Slowest relaxation of a stirred mixture of 4 species

N particles react by
2A ⇌ A + B, k = 4 forward, 2 back
2A ⇌ A + D, k = 2 forward, 2 back
A + B ⇌ 2B, k = 2 forward, 1 back
A + B ⇌ 2C, k = 4 forward, 2 back
B + C ⇌ 2C, k = 1 forward, 1 back
B + D ⇌ 2D, k = 1 forward, 2 back
2C ⇌ C + D, k = 3 forward, 6 back
at rates k·nn′/N, or k·n(n − 1)/N for like reactants. Bound the master equation's least nonzero decay rate Δ, over all compositions, as N → ∞.

All bounds are rounded outwards (lower ones down, upper ones up). The percentage width comes from the printed bounds.

Write dp/dt = −Hp/N. Detailed balance holds at A:B:C:D = 1:2:2:1, so H is similar to a sum of positive terms hᵢⱼ, one for each pair of particles. Two particles: H = [[12,−2,−2,0,0,0,0], [−8,8,0,−2,0,−4,0], [−4,0,2,0,0,0,0], [0,−2,0,2,0,0,0], [0,0,0,0,1,−2,0], [0,−4,0,0,−1,12,−6], [0,0,0,0,0,−6,6]] on AA,AB,AD,BB,BC,CC,CD; H = [[1,−4], [−1,4]] on BD,DD; and H = 0 on any other pair. So a pair term has norm at most 17.706.

Upper bounds. The fractions obey a′ = −6a² − 4ab + 2ad + b² + 2c², b′ = 4a² − 4ab − b² − bc − bd + 3c² + 2d², c′ = 8ab + bc − 8c² + 6cd, d′ = 2a² − 2ad + bd + 3c² − 6cd − 2d². Near an equilibrium, linear observables are eigenfunctions up to an error of order 1/√N, so each nonzero eigenvalue x of the linearized dynamics is at least Δ. Its matrix is minus the Jacobian. For example, by composition A:B:C:D,
1:2:2:1 has [[18,0,−8,−2], [0,11,−10,−2], [−16,−10,24,−12], [−2,−1,−6,16]]/6, x(18x³ − 207x² + 718x − 772) = 0, so Δ ≤ 2.2403.

Lower bounds. H² sums products of pair terms that coincide (≥ 0), share one particle (T) or are disjoint (R ≥ 0). If T + tR ≥ κH for n particles and some fixed t, averaging over the n-subsets of N particles gives T + tR(n − 3)/(N − 3) ≥ κH(N − 2)/(n − 2). For large N the left side is at most H², so Δ ≥ κ/(n − 2).

Lower bounds on Δ as n grows. Knabe's version uses only the n-particle gap ε and the pair term's norm, and the other columns are κ/(n − 2):
n | largest matrix | gap ε of H ≥ | Knabe (ε − 17.706)/(n − 2) | t = 0 | t = 1 | t = 100 | seconds
3 | 20 | 0.8642 | none | fails (≈ −3.8) | fails (≈ −3.8) | fails (≈ −3.8) | 0.03
4 | 35 | 2.142 | none | fails (≈ −1.7) | fails (≈ −1.2) | 1.49 | 0.04
5 | 56 | 3.798 | none | fails (≈ −1.0) | fails (≈ −0.36) | 2.201 | 0.04
7 | 120 | 8.306 | none | fails (≈ −0.38) | 0.574 | 2.224 | 0.07
10 | 286 | 18.14 | 0.0542 | 0.0243 | 1.45 | 2.2317 | 0.4

So 2.2317 ≤ Δ ≤ 2.2403, a width of 0.38% of the upper bound. A worst state (uncertified) at n = 10, t = 100 has mean composition 17:36:30:17%, against 17:33:33:17% for the best equilibrium above.